Rotational levels of ⁶⁹Ga²⁸Si up to J = 80

For the ⁴Σ⁻ state of ⁶⁹Ga²⁸Si, with electron spin ignored, let ρ = r/(2.419 Å) > 0 be the scaled bond length and z = 1 − 1/ρ. At rotational quantum number J, in cm⁻¹,

H_J = 0.1448(−d²/dρ² + J(J + 1)/ρ²) + V, V = 170200z² − 185000z³ − 68000z⁴ − 298000z⁵ + 4400000z⁶.

The constant B = 0.1448 belongs to the reduced mass 19.9 u. V was fitted to CCSD(T)/def2-TZVPP energies from 2.17 to 2.87 Å (rms error 0.9 cm⁻¹ about its unrounded minimum) and made to keep a single well outside that range; the rounded numbers define H_J.

Bound the lowest eigenvalue E(J) for J ≤ 80, and the rotational constant B₀ = 0.1448⟨1/ρ²⟩ of the J = 0 state. All claims are about this model, not about experiment.

Bounds, including the coefficients of linear ones, the range of B₀'s percentage change and any figure marked "at least", are rounded outwards (lower ones down, upper ones up). Gaps and percentages come from the printed numbers.

By Sturm's theorem V ≥ 132470(z − 0.00023)² − 0.04 for all z < 1. The right side is Kratzer's potential, 132470/ρ² − 264879.1/ρ + 132409. Its 1/ρ² term joins the centrifugal one, leaving a Coulomb problem at any J. With g = 132470/0.1448 = 914848.066 and n = ½ + √(g + (J + ½)²),

E(J) ≥ 132470·0.99977²·(1 − g/n²) − 0.04.

At J = 0, n = 956.977034 and E ≥ 138.3; at J = 80, n = 960.358488 and E ≥ 1068.1. The curve 132000z², also under V and with its own g = 911602.210, gives a lower bound β on the next level when n is raised by 1.

Trial functions ρ^p exp(−bρ) have rational moments. For J = 0 take p = 1081.8 and b = 1080, so that (2163.6 − k)⟨zᵏ⁺¹⟩ = (3.6 − 2k)⟨zᵏ⟩ + k⟨zᵏ⁻¹⟩ and ⟨z⟩ = 0.00166, ⟨z²⟩ = 0.000463637, ⟨z³⟩ = 1.454×10⁻⁶, ⟨z⁴⟩ = 6.42×10⁻⁷, ⟨z⁵⟩ = 1.38×10⁻⁹ and ⟨z⁶⟩ = 1.48×10⁻⁹. The kinetic energy is 0.1448·1080²/2162.6 = 78.0980 and ⟨V⟩ = 78.9111 − 0.2689 − 0.0437 − 0.0004 + 0.0065. The sum ε, rounded up below, is an upper bound, and with the variance σ² Temple's lower bound is ε − σ²/(β − ε).

J | Kratzer's bound | p | b | ε | σ² | β | Temple's bound
0 | 138.3 | 1081.8 | 1080 | 156.703 | 20.9 | 413.8 | 156.621
20 | 198.9 | 1082.2 | 1080 | 217.321 | 20.7 | 474.3 | 217.240
40 | 374.8 | 1083.3 | 1080 | 393.156 | 20.4 | 649.7 | 393.076
60 | 665.1 | 1079.2 | 1074 | 683.486 | 20.5 | 939.1 | 683.404
80 | 1068.1 | 1077.8 | 1070 | 1087.113 | 20.3 | 1341.1 | 1087.032

At J = 80 the gap between the bounds, relative to the rotational energy 930.4, is 2.0% with Kratzer's curve (200 ms) and 0.0087% with Temple's (70 ms, given β). Mixing in the powers ρ^(p−2) to ρ^(p+2) gives [1087.090164, 1087.090195], or 3.3×10⁻⁶% (4 ms, given β, p and b), and with ρ^(p−4) to ρ^(p+4) the gap is 1.1×10⁻⁷% (6 ms). Those nine functions give 156.680623 ≤ E(0) ≤ 156.680624, 217.298865 ≤ E(20) ≤ 217.298866, 393.133758 ≤ E(40) ≤ 393.133759, 683.463091 ≤ E(60) ≤ 683.463092 and 1087.090190 ≤ E(80) ≤ 1087.090191.

H_J is linear in λ = J(J + 1), so E is a minimum of linear functions and concave in λ. It lies above the chord from λ = 0 to 6480, and below the line given by the J = 0 trial function, whose ⟨1/ρ²⟩ is 2160²/(2163.6·2162.6). For all 81 values of J at once,

156.68 + 0.143581λ ≤ E(J) ≤ 156.703 + 0.144386λ.

At J = 40 (λ = 1640) this reads 392.15284 ≤ E ≤ 393.49604. The chord loses 0.98 there, against 18 for Kratzer's curve.

B₀ is the slope at λ = 0, so it lies between the slopes of the chords on either side. The operator is just as well defined for the unphysical λ = ±¼. Thirteen functions give E ≥ 156.6445280878 at λ = −¼, E ≤ 156.6806233257 at 0 and E ≥ 156.7167185480 at ¼, so 0.144380889 ≤ B₀ ≤ 0.144380952. Zero-point motion thus changes the rotational constant of ⁶⁹Ga²⁸Si by −0.2895% to −0.2893%. Dunham's first-order estimate, with ω = 2√(0.1448·170200) and a₁ = −185000/170200 − 2, is B + 3B²(1 + a₁)/ω = 0.144381902, too high by at least 9.5×10⁻⁷.

Concavity also makes the rigid rotor E(0) + B₀λ an upper bound. Its certified excess, beside the usual centrifugal estimate (0.1448²/170200)λ², is:

J | excess | estimate
20 | [0.021730, 0.021759] | 0.0217308
40 | [0.33152, 0.33163] | 0.331333
60 | [1.65158, 1.65182] | 1.65021
80 | [5.17859, 5.17901] | 5.17282

At J = 80 the estimate is too low by at least 0.0057.

Gaps and ratios use the printed bounds unless stated. Intermediate decimals and uncertified values are each rounded from full precision.